Delsarte–Yudin bounds for 66 particles on the sphere S² with the soft-core repulsion 1/(1 + (r/0.8)³)

N = 66 classical particles lie on the unit sphere in ℝ³, and r is the chord between two. The energy E sums 1/(1 + (r/0.8)³) over all 2145 pairs, and E₀ is its minimum. Particles may coincide.

Bounds are rounded outwards (lower ones down, upper ones up). Gaps and the slack on the trial come from the printed bounds, and shares of the slack are rounded so that they add up.

Write 1/(1 + (r/0.8)³) as f(t), with t = x·y = 1 − r²/2. The zonal polynomials of S² are P₁ = t, P₂ = (3t² − 1)/2, P₃ = (5t³ − 3t)/2, P₄ = (35t⁴ − 30t² + 3)/8, P₅ = (63t⁵ − 70t³ + 15t)/8, … By the addition theorem, each structure factor S_k = 1 + (1/33) Σ_pairs P_k(t) is a sum of squares. For h = Σ c_k P_k,
E = 2178 c₀ − 33 h(1) + Σ_pairs (f − h) + 33 Σ_(k≥1) c_k S_k,
so E₀ ≥ 2178 c₀ − 33 h(1) if h ≤ f and c₁, c₂, … ≥ 0. Numerically f = 0.261 + 0.362 P₁ + 0.252 P₂ + 0.127 P₃ + 0.0448 P₄ + 0.00372 P₅ − 0.0111 P₆ − 0.0129 P₇ − 0.0102 P₈ + … The negative P₆ term rules out h = f.

Linear programs find h, and interval arithmetic proves h ≤ f. The dual optimum (uncertified) gives a particle w partners at each contact point t, and its first negative S_k shows the least degree worth trying next.
degree | t (w) with w ≥ 0.01 | f(t) | lower bound | next S_k ≤ −0.002 (k ≤ 30) | seconds
1 | −0.015 (65) | 0.15 | 322 | S₂ = −31 | 0.08
2 | −1 (16.2), 0.313 (48.8) | 0.06, 0.241 | 420 | S₃ = −34 | 0.07
3 | −0.584 (32.5), 0.552 (32.5) | 0.083, 0.376 | 493.4 | S₄ = −24 | 0.07
4 | −1 (6.7), −0.349 (31.1), 0.573 (24.8), 1 (2.4) | 0.06, 0.104, 0.393, 1 | 519.65 | S₅ = −16 | 0.05
5 | −0.932 (8.1), −0.385 (26.4), 0.471 (26.3), 1 (4.3) | 0.063, 0.1, 0.32, 1 | 522.289 | S₈ = −8.5 | 0.06
8 | −1 (4.6), −0.739 (5.2), −0.379 (24.4), 0.466 (26.5), 1 (4.3) | 0.06, 0.073, 0.101, 0.317, 1 | 522.340 | S₉ = −4.6 | 0.07
11 | −0.993 (5.6), −0.469 (22.6), −0.298 (5.3), 0.454 (27.1), 1 (4.4) | 0.06, 0.092, 0.109, 0.31, 1 | 522.369 | S₁₄ = −0.56 | 0.08
15 | −1 (3.6), −0.98 (2.1), −0.465 (23.4), −0.286 (4.4), 0.454 (27.1), 1 (4.4) | 0.06, 0.061, 0.093, 0.11, 0.31, 1 | 522.369 | – | 0.09

The best of 300 descents puts the particles on 12 sites, to within r = 0.02: 6 sites holding 6 and 6 sites holding 5. Pairs of sites lie at t = −1 (×1), −0.994 (×5), −0.522 (×5), −0.496 (×5), −0.444 (×10), −0.398 (×5), −0.364 (×5), 0.398 (×5), 0.419 (×5), 0.447 (×10), 0.479 (×5), 0.496 (×5). Its S_k start 0.0045, 0.00028, 0.022, 0.0062, 1.1, 28, 0.51, 0.016. Its verified energy gives 522.369 ≤ E₀ ≤ 522.868. Random positions average 559.67, so the correlation energy (the amount that the upper bound saves) is 36.80. Relative to the correlation energy, the gap is 546% at degree 1, 280% at 2, 80% at 3, 8.7% at 4, 1.6% at 5, 1.4% at 8, 1.4% at 11 and 1.4% at 15.

A short certificate is exactly
h = 0.25497 + 0.34764 P₁ + 0.23514 P₂ + 0.11451 P₃ + 0.03969 P₄ + 0.00777 P₅ + 0.00027 P₈,
with h ≤ f proved on 25 subintervals. It has h(1) = 0.99999 against f(1) = 1, so E₀ ≥ 522.324. Its slack on the trial is 0.544. From unrounded values, the S_k supply 77.2% of that, including S₁ (9.6%), S₃ (15.4%) and S₅ (50.3%). The table shares out the rest, assigning the trial's pairs to the nearest local minimum of f − h.
t | P₁, P₂, P₃, P₄, P₅, P₈ | f | h | pairs | share of slack
−1 | −1, 1, −1, 1, −1, 1 | 0.060150 | 0.060150 | 180 | 0.5%
−0.746 | −0.746, 0.335, 0.081, −0.357, 0.414, 0.211 | 0.072753 | 0.072745 | 0 | 0%
−0.379 | −0.379, −0.285, 0.432, −0.073, −0.296, −0.28 | 0.100544 | 0.100535 | 905 | 3.6%
0.466 | 0.466, −0.174, −0.446, −0.233, 0.161, −0.16 | 0.316888 | 0.316882 | 910 | 18.4%
1 | 1, 1, 1, 1, 1, 1 | 1.000000 | 0.999990 | 150 | 0.3%

The same h gives E₀ ≥ 0.127485N² − 0.499995N for every N.
N | lower | trial's sites × occupancy | upper
64 | 490.17 | 8×5 + 6×4 | 491.28
65 | 506.124 | 5×6 + 7×5 | 506.681
66 | 522.324 | 6×6 + 6×5 | 522.868
67 | 538.78 | 2×6 + 7×5 + 5×4 | 539.91
68 | 555.49 | 2×6 + 8×5 + 4×4 | 556.68

Must particles come close? If all pairs have r ≥ r₀, h ≤ f is only needed there, and degree 30 gives E ≥ 522.435 for r₀ = 0.02, E ≥ 522.759 for r₀ = 0.05 and E ≥ 523.89 for r₀ = 0.1. The last exceeds the upper bound, so every ground state has a pair with r < 0.1.